⁹Li in the p3/2–p1/2 shell model with a surface delta force, spin 1/2

⁹Li is modelled as one proton and four neutrons outside an inert ⁴He core, in the finite basis of the orbits 0p3/2 and 0p1/2 at ε = 0 and 3 MeV. They interact only through the surface delta force −4πA δ(Ω₁₂), with all radial integrals set to 1 and A = 1.2 MeV. Bound E, the lowest of the 6 levels with spin I = 1/2.

After allowing for any numerical error, bounds are rounded outwards (lower ones down, upper ones up). Gaps come from the printed numbers.

Diagonal elements of the interaction V, in MeV:
p3/2–p3/2, J = 0…3: −2.40, −1.44, −0.48, −1.44
p3/2–p1/2, J = 1, 2: −2.40, −1.44 (T = 0) and 0, −0.96 (T = 1)
p1/2–p1/2, J = 0, 1: −1.20, −1.20
Between J = 0 pairs in p3/2, p1/2, V ≈ [−2.40, −1.70; −1.70, −1.20].

Average over all determinants of protons (p3/2)¹, neutrons (p3/2)⁴. Pair counts times means of the unrounded V, isospin 0 then 1, are 2.5·(−1.440) + 7.5·(−0.800) for p3/2–p3/2. With Σε = 0, this centroid, taken without regard to spin, is −9.60.

H is the sum over 10 pairs of V + (ε₁ + ε₂)/4, whose lowest eigenvalues, with their (J, T), are at least −3.219 (0, 1), −3.147 (1, 0), −1.441 (3, 0) and −1.038 (2, 1). So E ≥ 10·(−3.219) ≥ −32.19. By Sasaki's bound one pair state holds at most (5 − 1)/2 = 2 pairs, so filling the multiplets gives E ≥ 6·(−3.219) + 4·(−3.147) ≥ −31.91.

Minimizing ⟨H⟩ over two-body density matrices that obey necessary conditions gives a lower bound. Coupled to good angular momentum, the matrix has 15 entries, with ⟨I²⟩ = 3/4 and ⟨T²⟩ ≥ 15/4. D, Q and G require ⟨O†O⟩ ≥ 0 for O = aa, a†a† and a†a, and T1 and T2 require ⟨O†O + OO†⟩ ≥ 0 for a†a†a† and a†a†a, in blocks labelled by the rank and isospin of O. Where a row's optimum clearly violates a block not yet imposed, one is named. The last row gives up isospin averaging, to fix exactly Z = 1 valence proton.
conditions | blocks, largest size | E ≥ | gap | violated eigenvalue | time
D | 6, 3 | −21.19 | 357% | G(1, 0): −0.77 | 10 ms
DQ | 12, 3 | −21.19 | 357% | G(1, 0): −0.77 | 20 ms
DG | 14, 4 | −13.60 | 146% | Q(1, 0): −0.059 | 30 ms
DQG | 20, 4 | −13.44 | 142% | T1(1/2, 1/2): −0.13 | 30 ms
+T1 | 27, 5 | −12.46 | 114% | T2(3/2, 1/2): −0.027 | 40 ms
+T2 | 36, 17 | −12.38 | 112% | – | 70 ms
+sharp Z | 40, 33 | −9.88 | 43% | – | 0.2 s
From above, diagonalization (21 states, 20 ms) gives −8.34. So −9.88 ≤ E ≤ −8.34 MeV, with the lower bound from the +sharp Z row, whose own certificate isn't printed. Gaps to that upper bound are shares of 3.60 MeV, the depth of V's lowest eigenvalue.

In the trial state, the DQG certificate's squares make up its gap of 5.10 MeV (D 45%, G 44%, Q 11%). Of its 8 G blocks, these matter most. Listed, from unrounded values, are the lowest eigenvalue at the DQ optimum, the MeV lost if the block is dropped, its squares' value in the trial state, and the main transitions in its leading square.
block | eigenvalue | loss | value | transitions
(1, 0) | −0.77 | 3.2 | 2.18 | 66% p1/2→p3/2, 17% p1/2→p1/2, 9% p3/2→p1/2
(3, 0) | −0.37 | 0.0072 | 0.06 | 100% p3/2→p3/2

The orbits' occupations (uncertified), and the number of pairs in the fullest J = 0 isotriplet:
optimum | p3/2 | p1/2 | pairs
DQ | 3.70 | 1.30 | 4.95
DQG | 4.50 | 0.50 | 1.85
+T1 | 4.53 | 0.47 | 1.67
+T2 | 4.54 | 0.46 | 1.67
diagonalization | 3.82 | 1.18 | 1.00

The lowest level of each of these spins, with the same H, has these two lower bounds and upper bound:
I | DQG | +T2, proton number fixed exactly | E ≤
1/2 | −13.44 | −9.88 | −8.34
3/2 | −12.48 | −10.70 | −10.67
5/2 | −10.83 | −8.84 | −7.63
7/2 | −8.42 | −6.16 | −6.15
Above the I = 3/2 level, I = 1/2 lies at 0.79 to 2.36, I = 5/2 lies at 1.83 to 3.07 and I = 7/2 lies at 4.51 to 4.55 MeV.